The band edge of a layered potential

(a) A particle on the line has H = −d²/dx² + V (ħ²/2m = 1). V is periodic, and each period has layers of widths w = (1, 1/2, 1/2, 1) and heights h = (0, 16, 3, 2). Enclose the bottom E₀ of the spectrum.
(b) As in (a), with h = (0, 16, 3, 10).
(c) As in (a), with h = (0, 16, 3, 16).

Bounds are rounded outwards (lower ones down, upper ones up), the free gap is rounded down, and the rank-one test's sum is rounded up. Percentages come from the rounded numbers as printed.

(a) The bottom belongs to a periodic function, and H ≥ V + W′ − W² for any W. The mean of V is μ = (8 + 3/2 + 2)/3 = 23/6, an upper bound. With W′ = μ − V, W passes the interfaces at 0, 23/6, −9/4, −11/6, 0 plus a constant, so centring it gives E₀ ≥ 23/6 − (73/24)² = −3121/576 > −5.42, no better than min V.

On one period −d²/dx² ≥ Δ(1 − |1⟩⟨1|), with Δ ≤ 4π²/(Σw)², the free gap, and |1⟩ the normalized constant. By Cauchy–Schwarz, H ≥ E if E < Δ and Σw/(h + Δ − E) ≤ Σw/Δ. Here 4π²/9 > 13/3 = Δ, and E = 3/2 passes the rank-one test: 6/17 + 3/113 + 3/35 + 6/29 ≤ 0.673 ≤ 9/13. So E₀ ≥ 3/2 = 1.5.

For an upper bound let g be periodic with mean zero and g″ = V − μ, so that ∫Vg = −∫g′². At depth t in each layer, the first-order correction is
  g = 17/18 + t/8 − 23t²/12: ∫g′² = 7663/1728, ∫g² = 1829/4320
  g = −61/72 − 89t/24 + 73t²/12: ∫g′² = 6097/3456, ∫g² = 112549/138240
  g = −85/72 + 19t/8 − 5t²/12: ∫g′² = 8137/3456, ∫g² = 2231/9216
  g = −7/72 + 47t/24 − 11t²/12: ∫g′² = 2359/1728, ∫g² = 923/2160
In all ∫g′² = 5713/576, ∫g² = 131807/69120 and ∫(V − μ)g² = 378301/51840. So 1 + (1/2)g gives E₀ ≤ 23/6 + (−5713/768 + 378301/207360)/(3 + 131807/276480) < 2.22.

So 1.50 ≤ E₀ ≤ 2.22, a gap of 42% of the depth below V's mean (1.70). Numerically (uncertified) E₀ ≈ 2.131. On the same scale the lower bounds −5.42 and 1.50 miss it by 444% and 37%, and the upper bounds 3.84 and 2.22 by 101% and 5.2%.

(b) The mean of V is μ = (8 + 3/2 + 10)/3 = 13/2, an upper bound. With W′ = μ − V, W passes the interfaces at 0, 13/2, 7/4, 7/2, 0 plus a constant, so centring it gives E₀ ≥ 13/2 − (13/4)² = −65/16 > −4.07, no better than min V.

Here 4π²/9 > 13/3 = Δ, and E = 2 passes the rank-one test: 3/7 + 3/110 + 3/32 + 3/37 ≤ 0.631 ≤ 9/13. So E₀ ≥ 2.

At depth t in each layer, the first-order correction is
  g = 1/2 + 67t/24 − 13t²/4: ∫g′² = 2149/576, ∫g² = 3181/4320
  g = 1/24 − 89t/24 + 19t²/4: ∫g′² = 2107/1152, ∫g² = 19669/138240
  g = −5/8 + 25t/24 − 7t²/4: ∫g′² = 163/1152, ∫g² = 18121/138240
  g = −13/24 − 17t/24 + 7t²/4: ∫g′² = 1213/576, ∫g² = 443/2160
In all ∫g′² = 1499/192, ∫g² = 27989/23040 and ∫(V − μ)g² = −6097/1920. So 1 + g gives E₀ ≤ 13/2 + (−1499/192 − 6097/1920)/(3 + 27989/23040) < 3.90.

So 2.00 ≤ E₀ ≤ 3.90, a gap of 69% of the depth below V's mean (2.74). Numerically (uncertified) E₀ ≈ 3.764. On the same scale the lower bounds −4.07 and 2.00 miss it by 286% and 64%, and the upper bounds 6.50 and 3.90 by 100% and 5.0%.

(c) The mean of V is μ = (8 + 3/2 + 16)/3 = 17/2, an upper bound. With W′ = μ − V, W passes the interfaces at 0, 17/2, 19/4, 15/2, 0 plus a constant, so centring it gives E₀ ≥ 17/2 − (17/4)² = −153/16 > −9.57, no better than min V.

Here 4π²/9 > 13/3 = Δ, and E = 2 passes the rank-one test: 3/7 + 3/110 + 3/32 + 3/55 ≤ 0.605 ≤ 9/13. So E₀ ≥ 2.

At depth t in each layer, the first-order correction is
  g = 1/6 + 115t/24 − 17t²/4: ∫g′² = 3637/576, ∫g² = 6211/4320
  g = 17/24 − 89t/24 + 15t²/4: ∫g′² = 2611/1152, ∫g² = 1157/27648
  g = −5/24 + t/24 − 11t²/4: ∫g′² = 1387/1152, ∫g² = 15349/138240
  g = −7/8 − 65t/24 + 15t²/4: ∫g′² = 3325/576, ∫g² = 487/432
In all ∫g′² = 2987/192, ∫g² = 62621/23040 and ∫(V − μ)g² = −23401/5760. So 1 + (2/3)g gives E₀ ≤ 17/2 + (−2987/216 − 23401/12960)/(3 + 62621/51840) < 4.79.

So 2.00 ≤ E₀ ≤ 4.79, a gap of 65% of the depth below V's mean (4.32). Numerically (uncertified) E₀ ≈ 4.183. On the same scale the lower bounds −9.57 and 2.00 miss it by 318% and 51%, and the upper bounds 8.50 and 4.79 by 100% and 14%.